Bound states of a waveguide dead end with one lead

· · · · · · A ·
· · · B · C D E
· · F G · H · ·
· I J K L M N ·
← O · P · Q · ·

The lettered columns are 2, 3, 2, 3, 3, 3 and 2 wide, and the rows, from the top, 3, 2, 2, 3 and 3 high. The arrow continues its row or column to infinity. With hard walls, bound the eigenvalues λₙ of −∇² below the continuum.

Bounds are rounded outwards (lower ones down, upper ones up). Gaps and binding energies come from the printed numbers.

The lead is 3 wide, so the continuum's edge is π²/9 = 1.096623. Hersch's method gives each shared border its own number p, and adds p∫ψ² over that border to the energy on one side and −p∫ψ² on the other, which changes nothing in total. Each piece then separates into intervals with these Robin coefficients at their ends (∞ at walls), and λ₁ is at least the lowest piece's level. The table gives each interval's two coefficients and its ground state, with rounded constants and coordinates measured within the piece, and adds up the exact levels, each rounded down.

piece | x ends: ground state | y ends: ground state | level ≥
A | (∞, ∞): sin(πx/3) | (−0.7, ∞): sinh(0.676(3−y)) | 1.096 − 0.458 = 0.638
B | (∞, ∞): sin(πx/2) | (−1.3, ∞): sinh(1.28(2−y)) | 2.467 − 1.651 = 0.816
C | (∞, 0.7): sin(0.770x) | (−0.5, ∞): (2−y) | 0.592
D | (−0.7, 1.3): sinh(0.693(3−x) + 0.59) | (∞, 0.7): sin(1.07y) | −0.481 + 1.153 = 0.672
E | (−1.3, ∞): sinh(1.28(2−x)) | (∞, ∞): sin(πy/2) | −1.651 + 2.467 = 0.816
F | (∞, 0): sin(πx/6) | (−0.3, ∞): sin(0.526(2−y)) | 0.274 + 0.277 = 0.551
G | (0, ∞): cos(πx/4) | (−0.4, 1.3): sinh(0.210(2−y) + 0.16) | 0.616 − 0.044 = 0.572
H | (∞, ∞): sin(πx/3) | (−0.7, 0.5): cosh(0.714(2−y) + 0.87) | 1.096 − 0.511 = 0.585
I | (∞, −0.5): x | (0.8, ∞): sin(0.788(3−y)) | 0.620
J | (0.5, 0): cos(0.329(3−x)) | (∞, 0.3): sin(0.665y) | 0.108 + 0.442 = 0.550
K | (0, 0.7): cos(0.483x) | (1.3, 0.4): sin(0.583y + 0.42) | 0.233 + 0.340 = 0.573
L | (−0.7, −0.2): cosh(0.731(3−x) − 0.28) | (∞, ∞): sin(πy/3) | −0.535 + 1.096 = 0.561
M | (0.2, 0.7): sin(0.464(3−x) + 0.59) | (0.7, 0.7): cos(0.584y − 0.88) | 0.215 + 0.340 = 0.555
N | (−0.7, ∞): sinh(0.676(3−x)) | (∞, ∞): sin(πy/3) | −0.458 + 1.096 = 0.638
O | (0.73, ∞): sin(1.08(2−x)) | (∞, −0.8): sinh(0.786y) | 1.171 − 0.618 = 0.553
P | (∞, ∞): sin(πx/2) | (∞, −1.3): sinh(1.30y) | 2.467 − 1.688 = 0.779
Q | (∞, ∞): sin(πx/3) | (∞, −0.7): sinh(0.676y) | 1.096 − 0.458 = 0.638

The lead at O, with p = −0.73, has π²/9 − 0.73² ≥ 0.563. So λ₁ ≥ 0.550.

Cutting off a lead 1.5 widths down with a Robin wall of coefficient κ leaves a tail that costs at least its threshold minus κ². So λₙ is at least the smaller of that and the cut region's n-th level, which finite elements bound by Lehmann–Goerisch. The same functions, with tails that decay at the rate κ, give upper bounds. Binding is the edge minus the upper bound.

n | κ | lower | upper | binding/edge | gap/binding
1 | 0.6859 | 0.625989 | 0.626015 | 42.9% | 0.0055%
2 | 0.6038 | 0.731934 | 0.731947 | 33.3% | 0.0036%

Neumann cuts at the arrows' tails leave level 3 at or above 1.167, so exactly two levels lie below the edge. The maps give the trial probabilities in percent (uncertified), with the sign of ψ, or ± where both signs matter.

n = 1, with under 1% in the lead:
 ·  ·  ·  ·  · <1  ·
 ·  · <1  · <1 <1 <1
 · 14  8  · <1  ·  ·
 2 42 29  4  1 <1  ·
<1  · <1  · <1  ·  ·

n = 2, with under 1% in the lead:
  ·   ·   ·   ·   ·  <1   ·
  ·   ·  <1   ·  +1  <1  <1
  ·  −1  <1   ·  +8   ·   ·
 <1  −1  <1  +8 +67  +7   ·
 <1   ·  <1   ·  +7   ·   ·